Local-energy lower bounds in the ³Pᵉ sector of charges −1, −1, +2 with masses 1, 1, 12

Particles 1, 2 and 3 have charges −1, −1, +2 and masses 1, 1, 12, and move in continuous space. The first two are identical, with spin ½. With ħ = 1,
H = p₁²/2 + p₂²/2 + p₃²/24 − 2/r₁ − 2/r₂ + 1/r₁₂,
where r₁ and r₂ are measured from particle 3 and p₃ = −p₁ − p₂.
The ³Pᵉ sector has L = 1, even parity and antisymmetry in the positions of 1 and 2. It has no s orbitals, so its continuum starts at E∞ = −6/13, the 2p energy of the pair (1, 3), whose reduced mass is about 0.9231. Bound the bottom E₁ of its spectrum from below without knowing any higher level, with gaps relative to the binding energy B = E∞ − E₁.

Bounds and the final range are rounded outwards (lower ends down, upper ends up). Gaps come from the printed numbers.

Barta's inequality. Every function of the sector with L_z = 1 is A times a function of r₁, r₂, r₁₂, with wⱼ = xⱼ + iyⱼ and A = w₁z₂ − z₁w₂. Take φ = N exp(−S) with N = A, which needn't be normalizable. Writing ψ = φf gives ⟨H⟩ = ∫ |φ|² Σᵢ|∇ᵢf|²/(2mᵢ) + ⟨Hφ/φ⟩, so E₁ is at least the infimum of the local energy Hφ/φ = V + Σᵢ(ΔᵢS − |∇ᵢS|² + 2∇ᵢS·∇ᵢN/N)/(2mᵢ), as the kinetic energy annihilates N. The poles of the potential V cancel if S's slope in each distance is exactly that pair's reduced mass times its attraction, divided by 1 plus the order of N's zero where that pair meets, here (12/13) × 2/2 and −0.5 × 1/2. That gives S₀ = (12/13)r₁ + (12/13)r₂ − 0.25r₁₂ and, with θᵢ the angle at particle i,
Hφ/φ = −205/208 + (3/13) cos θ₁ + (3/13) cos θ₂ − (12/169) cos θ₃.
This is least on a straight line, since a stationary triangle would need all three cosines' coefficients to share a strict sign. With particle 1, 2 or 3 in the middle it is −2857/2704, −2857/2704 or −1225/2704, so E₁ ≥ −2857/2704. Dropping the repulsion and p₃² gives −1, which is better. From above, 154 Hylleraas terms give E₁ ≤ −0.653268, which sets the scale B ≈ 0.1917.

Cubic corrections. Take S = S₀ + P/(ℓ² + r₁² + r₂²) with ℓ = 5, where the cubic P leaves those slopes unchanged wherever two particles meet. Hφ/φ is concave in P, so the best P solves a convex problem. Its terms were dropped one at a time, always the one least missed on a sample of triangles. The table admits them in the reverse order, and gives the best bound so far:
term added | E₁ ≥ | gap/B
r₁₂² | −2857/2704 | 2.1
(r₁ + r₂)(r₁r₂ − r₁₂²) | −0.932 | 1.5
(r₁³ + r₂³) | −0.804 | 0.79
r₁₂³ | −0.804 | 0.79
[r₁r₂(r₁ + r₂ − r₁₂) + r₁₂(r₁² + r₂²)/2] | −0.7425 | 0.47
(r₁² + r₂²) | −0.726 | 0.38
With all the terms, ℓ = 2 gives −0.7367, ℓ = 10 gives −0.7465 and ℓ = 30 gives −0.867.

Certificates. Clearing denominators turns Hφ/φ − E into a polynomial of degree 11, and its Bernstein coefficients are checked to be nonnegative on boxes of size and shape that cover all triangles, however large. With P's coefficients rounded, which can cost a little,
P = 0.75r₁₂² − 0.12(r₁ + r₂)(r₁r₂ − r₁₂²) proves E₁ ≥ −0.933;
P = 0.85r₁₂² − 0.19(r₁³ + r₂³) − 0.063(r₁ + r₂)(r₁r₂ − r₁₂²) proves E₁ ≥ −0.805;
P = 0.71(r₁² + r₂²) + 0.56r₁₂² − 0.39(r₁³ + r₂³) − 0.13r₁₂³ − 0.22(r₁ + r₂)(r₁r₂ − r₁₂²) + 0.25[r₁r₂(r₁ + r₂ − r₁₂) + r₁₂(r₁² + r₂²)/2] proves E₁ ≥ −0.7291. On a few triangles, the local energy of S₀ compares as follows with that for the last P, whose three parts use the unrounded slopes:
r₁, r₂, r₁₂ | Hφ/φ for S₀ | S's three slopes | V | terms linear in S | quadratic term | Hφ/φ
2, 4, 4 | −0.744 | 0.915, 0.725, −0.0433 | −1.250 | 1.289 | −0.716 | −0.677
2, 10, 12 | −0.453 | 0.996, 0.544, −0.0280 | −1.117 | 1.188 | −0.610 | −0.539
4, 6, 8 | −0.607 | 0.851, 0.647, 0.00584 | −0.708 | 0.632 | −0.615 | −0.691
6, 8, 10 | −0.663 | 0.793, 0.615, 0.0244 | −0.483 | 0.410 | −0.570 | −0.643
8, 10, 2 | −1.057 | 0.812, 0.655, −0.160 | 0.050 | 0.047 | −0.685 | −0.588
12, 16, 20 | −0.663 | 0.790, 0.588, 0.0201 | −0.2417 | 0.1974 | −0.5447 | −0.5890

What holds the cubic bound down at ℓ = 5. The dual optimum (uncertified) is a distribution over the triangles where Hφ/φ is least, here with r₁ ≤ r₂. Each row merges nearby triangles and shows the heaviest:
weight | r₁, r₂, r₁₂
65% | 3.56, 3.56, 5.84
21% | 1.14, 2.07, 0.93 (flat)
14% | infinitely large, as ≈ 0 : 1.00 : 1.00 (flat)
< 1% | all others

Higher degrees. Take S = S₀ + P/(ℓ² + r₁² + r₂²)ⁿ, with P of degree 2n + 1 and ℓ from a coarse scan:
n | coefficients | ℓ | E₁ ≥ | gap/B | seconds
1 | 6 | 5 | −0.726 | 0.38 | 0.5
2 | 23 | 5 | −0.6636 | 0.054 | 1
3 | 55 | 3 | −0.655 | 0.0090 | 7
4 | 106 | 3 | −0.653551 | 0.0015 | 50
So −0.653551 ≤ E₁ ≤ −0.653268. The binding energy lies between 0.191729 and 0.192013.